Quenched free energy of a disordered Ising chain in a field

Ising spins ± sit on an infinite chain. A step adds a spin, with weight x if it equals the last one, times u if it is + or v if it is −. Steps are independently of type A with (u, v) = (1, 3) or B with (u, v) = (3, 1), equally likely, and x = 2 throughout. Bound γ = lim ⟨ln Z⟩/N = −βf per step.

Bounds are rounded outwards (lower ones down, upper ones up), as are the least and greatest ratios below. Gaps come from the printed numbers.

The state is the last spin, + or −. From the old state (row) to the new (column), the transfer matrices are A = [2 3; 1 6] and B = [6 1; 3 2].

By Jensen, averaging Z itself bounds γ from above: (1/2)A + (1/2)B = [4 2; 2 4] has the characteristic polynomial λ² − 8λ + 12 and top eigenvalue 6, so γ ≤ 1.7918. Multiplying each type's matrix by some c > 0 only adds ⟨ln c⟩ to γ, but can improve this annealed bound (Morita). Here that gains nothing. Such weights on runs of 2, 3 and 4 steps give 1.78842, 1.788208 and 1.7881940. From below, ln Z is convex in the entries' logarithms, so each entry may be replaced by its geometric mean: [3.4641 1.7321; 1.7321 3.4641] has eigenvalue 5.1962, and γ ≥ 1.6479.

End the product of matrices with the column e = (1, 1), which doesn't change γ. A step M after the k steps W multiplies Z by a weighted mean of the ratios of WMe's components to We's, whatever came earlier. So the mean logarithms of the least and greatest ratio bound γ.
k = 0: Ae = (5, 7): 5 to 7; Be = (7, 5): 5 to 7. So ln 5 ≤ γ ≤ ln 7, or 1.609 ≤ γ ≤ 1.946.
k = 1: AAe = (31, 47): 31/5 to 47/7; ABe = (29, 37): 37/7 to 29/5; BAe = (37, 29): 37/7 to 29/5; BBe = (47, 31): 31/5 to 47/7. So (1/2) ln(31/5) + (1/2) ln(37/7) ≤ γ ≤ (1/2) ln(47/7) + (1/2) ln(29/5), or 1.744 ≤ γ ≤ 1.832.
k = 2: AAAe = (203, 313): 203/31 to 313/47; AABe = (169, 251): 251/47 to 169/31; ABAe = (161, 211): 161/29 to 211/37; ABBe = (187, 233): 233/37 to 187/29; BAAe = (233, 187): 233/37 to 187/29; BABe = (211, 161): 161/29 to 211/37; BBAe = (251, 169): 251/47 to 169/31; BBBe = (313, 203): 203/31 to 313/47. So 1.777 ≤ γ ≤ 1.800.
k = 3: AAAAe = (1345, 2081): 6.625 to 6.649; AAABe = (1091, 1675): 5.351 to 5.375; AABAe = (955, 1427): 955/169 to 5.686; AABBe = (1073, 1585): 6.314 to 6.350; ABAAe = (1027, 1355): 6.378 to 6.422; ABABe = (905, 1177): 5.578 to 905/161; ABBAe = (1009, 1265): 5.395 to 5.430; ABBBe = (1235, 1531): 6.570 to 6.605; BAAAe = (1531, 1235): 6.570 to 6.605; BAABe = (1265, 1009): 5.395 to 5.430; BABAe = (1177, 905): 5.578 to 905/161; BABBe = (1355, 1027): 6.378 to 6.422; BBAAe = (1585, 1073): 6.314 to 6.350; BBABe = (1427, 955): 955/169 to 5.686; BBBAe = (1675, 1091): 5.351 to 5.375; BBBBe = (2081, 1345): 6.625 to 6.649. The unrounded ratios give 1.7853 ≤ γ ≤ 1.7910.

Gaps are relative to the plain annealed bound's excess over the last row's midpoint, 0.0036.
k | sequences | γ ≥ | γ ≤ | gap | time
3 | 16 | 1.7853 | 1.7910 | 158% | <0.01 s
4 | 32 | 1.7874 | 1.7890 | 44% | <0.01 s
5 | 64 | 1.78801 | 1.78838 | 10% | <0.01 s
6 | 128 | 1.788146 | 1.788240 | 2.6% | <0.01 s
7 | 256 | 1.788181 | 1.788205 | 0.67% | <0.01 s
8 | 512 | 1.7881899 | 1.7881960 | 0.17% | <0.01 s
10 | 2,048 | 1.78819276 | 1.78819316 | 0.011% | 0.02 s

The periodic chain AB = [21 8; 24 13] grows at 1.7238 per step, below γ. Long pure stretches, with eigenvalues 4 + √7 and 4 + √7, give 1.8940, above γ.